13 strictly correlated electrons in a dome-shaped dot with a power-law core

In the continuous plane, 13 electrons have a density ρ that is the sum of a part ∝ (1 + r²/4)⁻⁵, holding 1, and a part ∝ (1 − r²/16)³ for r < 4, holding 12. Pairs at distance d repel with w = 1/√(d² + 0.25). V is the least mean repulsion of any plan, a joint distribution of the 13 positions with density ρ.

Bounds on V are rounded outwards (lower ones down, upper ones up), and percentages come from the printed numbers unless stated otherwise.

A first bound uses only ∫r²ρ = 1·(4/3) + 12·3.2 = 596/15. As Σ_{i<j} d² = 13Σ|r_i|² − |Σr_i|², the mean d² of the 78 pairs is at most (1/6)·(596/15) ≈ 6.62, and since w is falling and convex in d², V is at least 78 times w at that d²: V ≥ 29.7.

Upper bounds. The mean number N(r) within r is 1, 2, … at r = 0.514, 0.748, 0.942, 1.12, 1.29, 1.45, 1.62, 1.79, 1.97, 2.17, 2.41, 2.73. Cut ρ into 2600 thin annuli of equal weight, deal them into 200 equally likely configurations, optimize each one's angles and rotate it at random. Placing electrons at N(r) = t, 1 + t, 2 + t, … for 0 < t < 1 gives V ≤ 38.099, the zigzag t, 2 − t, 2 + t, 4 − t, 4 + t, … gives 38.044, and annealing the deal gives 38.029 (8 s).

Lower bounds. Suppose w ≥ g = u(r) + u(r′) + Σ_{l≤L} K_l(r, r′) cos lθ at all radii and mutual angles θ, where each kernel K_l is positive semidefinite. Summed over all pairs and self-pairs, its term is a sum of squared multipole moments, which average at least those of ρ (zero for l > 0). So V ≥ 12∫ρu + ½∬ρρK₀ − ½Σ∫ρK_l(r, r). A semidefinite program finds g in 20 radial splines, and interval arithmetic checks it everywhere, lowering it slightly where needed. Gaps to the best plan are relative to its repulsion:
L | unknowns | V ≥ | gap | time | g at r = r′ = 1.5
0 | 210 | 27.470 | 28% | 4 s | 0.329
1 | 420 | 34.464 | 9.4% | 7 s | 0.457 + 0.182 cos θ
2 | 630 | 36.772 | 3.3% | 8 s | 0.525 + 0.277 cos θ + 0.081 cos 2θ
3 | 840 | 37.602 | 1.1% | 10 s | 0.566 + 0.337 cos θ + 0.126 cos 2θ + 0.039 cos 3θ
4 | 1050 | 37.891 | 0.36% | 16 s | 0.590 + 0.374 cos θ + 0.156 cos 2θ + 0.061 cos 3θ + 0.018 cos 4θ
6 | 1470 | 37.983 | 0.12% | 26 s | 0.609 + 0.404 cos θ + 0.180 cos 2θ + 0.080 cos 3θ + 0.033 cos 4θ + 0.011 cos 5θ + 0.002 cos 6θ
8 | 1890 | 37.984 | 0.12% | 40 s | 0.609 + 0.404 cos θ + 0.180 cos 2θ + 0.080 cos 3θ + 0.033 cos 4θ + 0.011 cos 5θ + 0.002 cos 6θ
Terms of g under 0.0005 in size are left out.

So 37.984 ≤ V ≤ 38.029. What follows is uncertified. In the best plan, multipole fluctuations account for 2% of the unrounded gap (l = 0), 4% (l = 1), 3% (l = 2) and 4% (l = 3). The rest is any other l, w − g on the plan's pairs, and discretization.

The bound's derivative approximates the Kantorovich potential v = δV/δρ; a trap −v would balance the repulsion. The last three columns are averages over the best plan, for an electron at r and for the count within r:
r | N(r) | ρ | v − v(3.2) | outward force | distance to nearest neighbour | count's variance
0.22 | 0.19 | 1.2 | 4.62 | 0.45 | 0.95 | 0.2
0.39 | 0.59 | 1.2 | 4.51 | 0.79 | 0.95 | 0.2
0.73 | 1.91 | 1.0 | 4.14 | 1.4 | 0.99 | 0.4
0.98 | 3.21 | 0.90 | 3.76 | 1.7 | 0.99 | 0.4
1.2 | 4.48 | 0.79 | 3.37 | 1.9 | 1.0 | 0.7
1.4 | 5.68 | 0.69 | 2.99 | 2.0 | 1.1 | 0.6
1.6 | 6.89 | 0.59 | 2.59 | 2.0 | 1.2 | 0.3
1.9 | 8.61 | 0.46 | 1.99 | 2.0 | 1.3 | 0.7
2.1 | 9.64 | 0.37 | 1.61 | 1.9 | 1.3 | 0.7
2.4 | 10.96 | 0.25 | 1.08 | 1.6 | 1.5 | 0.3
2.9 | 12.38 | 0.10 | 0.356 | 1.3 | 1.7 | 0.3
3.2 | 12.79 | 0.045 | 0 | 1.1 | 1.9 | 0.2

How closely the rounded series for g follow w at r = r′ = 1.5 (rounded and not yet lowered, they can slightly exceed it):
θ | w | L = 1 | L = 2 | L = 4 | L = 8
15° | 1.575 | 0.633 | 0.863 | 1.138 | 1.231
30° | 1.083 | 0.615 | 0.805 | 0.983 | 1.021
45° | 0.799 | 0.586 | 0.721 | 0.793 | 0.797
60° | 0.632 | 0.548 | 0.623 | 0.629 | 0.632
75° | 0.528 | 0.504 | 0.527 | 0.518 | 0.528
90° | 0.459 | 0.457 | 0.444 | 0.452 | 0.460
105° | 0.411 | 0.410 | 0.383 | 0.410 | 0.411
120° | 0.378 | 0.366 | 0.346 | 0.377 | 0.377
150° | 0.340 | 0.299 | 0.326 | 0.335 | 0.340
180° | 0.329 | 0.275 | 0.329 | 0.329 | 0.329

Each program's dual is a relaxed pair distribution. In any plan 13 + 2⟨Σ_{i<j} cos lθ⟩ is a mean square, but these distributions need to keep it nonnegative only for l ≤ L:
l | L = 1 | L = 2 | L = 4 | L = 8 | plan
1 | 0.3 | 0.1 | 0.4 | 0.3 | 0.4
2 | −136 | 1.4 | 0.6 | 1.0 | 0.8
3 | 47 | −126 | 1.2 | 0.6 | 1.0
4 | 149 | 58 | 8 | 8 | 10
5 | −40 | 26 | −67 | 6 | 3.0
6 | −103 | 121 | 71 | 4 | 4